Three electrons in a tilted box with two barriers, in one dimension

Three electrons (ħ = m = 1) move in the continuum between hard walls at x = ±8, in the potential v(x) = χ[−2.75, −2.25] + 0.2x + 0.5χ[2.25, 2.75], where χ is 1 on its interval and 0 elsewhere. They have the softened Coulomb repulsion w(r) = 1/√(r² + 0.0625). E is the lowest doublet, and E′ the lowest quartet.

Bounds, including those on w, one-electron levels and Onsager's cost, are rounded outwards (lower ones down, upper ones up). Gaps come from the printed numbers.

The lowest one-electron levels are:
orbital | free wavenumber | energy to first order in v | certified at least
1 | (1/16)π | 0.019 + 0.073 | −0.964
2 | (1/8)π | 0.077 + 0.065 | −0.440
3 | (3/16)π | 0.173 + 0.002 | −0.008
4 | (1/4)π | 0.308 + 0.079 | 0.279
Dropping w gives E ≥ −2 × 0.964 − 0.440 = −2.368, and w ≥ w(16) ≥ 0.062 for each of three pairs raises that to −2.182.

Onsager: w is positive definite, so the three electrons with countercharges 0.6, 0.6 and 0.3 at −6.75, −4.5 and −0.5 have energy ≥ 0, self-terms included. In place of their repulsion, v gains 0.6w(|x + 6.75|) + 0.6w(|x + 4.5|) + 0.3w(|x + 0.5|), at a cost of ½(3 + 0.6² + 0.6² + 0.3²)w(0) + 0.36w(2.25) + 0.18w(4) + 0.18w(6.25) ≤ 7.853. The new levels give E ≥ 2 × 0.525 + 0.654 − 7.853 = −6.149, worse than dropping w.

A preliminary trial state gives E ≤ −0.43. Bazley's inequality w ≥ P[P(w + c)⁻¹P]⁻¹P − c holds for any projection P and shift c > 0. If P keeps the orbital products with energy under the cutoff −0.43 + 3c, all others stay at or above −0.43, and a finite matrix gives the bound. Projected singly, the pairs in the orbitals (1,1,2), even or odd under exchange, would trade means for harmonic means:
pair | number | ⟨w⟩ | 1/⟨1/(w + 0.3)⟩ − 0.3
(1,1) even | 1 | 1.498 | 1.022
(1,2) odd | 1.5 | 0.944 − 0.408 ≈ 0.536 | 0.464
(1,2) even | 0.5 | 0.944 + 0.408 ≈ 1.352 | 0.841
First order is about −2.368 + 1.498 + 1.5 × 0.536 + 0.5 × 1.352 ≈ 0.610. The cutoff 0.47 keeps 53 doublets and gives −0.476. The best trial state's main configurations in the first eight orbitals have these uncertified weights.
orbitals | energy | in that matrix's lowest state | in the best trial state
(1,1,3) | −2 × 0.964 − 0.008 = −1.936 | 0.5586 | 0.4960
(1,1,4) | −2 × 0.964 + 0.279 = −1.649 | 0.1208 | 0.1173
(2,2,3) | −2 × 0.440 − 0.008 = −0.888 | 0.0826 | 0.1046
(1,2,3) | −0.964 − 0.440 − 0.008 = −1.412 | 0.0477 | 0.0666
(1,1,2) | −2 × 0.964 − 0.440 = −2.368 | 0.0766 | 0.0582
(1,2,4) | −0.964 − 0.440 + 0.279 = −1.125 | 0.0329 | 0.0425
(1,3,4) | −0.964 − 0.008 + 0.279 = −0.693 | 0.0245 | 0.0328
all others | – | 0.0563 | 0.0820

Rayleigh–Ritz gives upper bounds, and gaps are relative to w's effect, 1.92.
c | cutoff | states | lower | upper | gap | time
0.3 | 0.47 | 53 | −0.476 | −0.425 | 2.7% | 0.11 s
0.7 | 1.67 | 141 | −0.461 | −0.437 | 1.3% | 0.16 s
1.5 | 4.07 | 459 | −0.4515 | −0.4416 | 0.52% | 0.40 s
3 | 8.57 | 1454 | −0.4471 | −0.4433 | 0.20% | 2.8 s
At the fixed cutoff 4.07, c = 0.075 gives −0.4610, c = 0.75 gives −0.4547, c = 1.5 gives −0.4515 and c = 1.65 gives only the omitted states' 4.07 − 3 × 1.65 = −0.88. Altogether −0.4471 ≤ E ≤ −0.4433.

The same method encloses the other state.
state | bound without w | main orbitals and weight | lower | upper | minus E
lowest quartet | −1.412 | (1,2,3), 74% | −0.34581 | −0.34546 | [0.09749, 0.10164]

Other repulsions give:
w | E | E′ − E
0.1/√(r² + 0.0625) | [−2.0798, −2.0779] | [0.78842, 0.79042]
0.25/√(r² + 0.0625) | [−1.6849, −1.6772] | [0.56069, 0.56866]
0.5/√(r² + 0.0625) | [−1.145, −1.132] | [0.28647, 0.30005]
1.5/√(r² + 0.0625) | [0.0695, 0.0736] | [0.03914, 0.04416]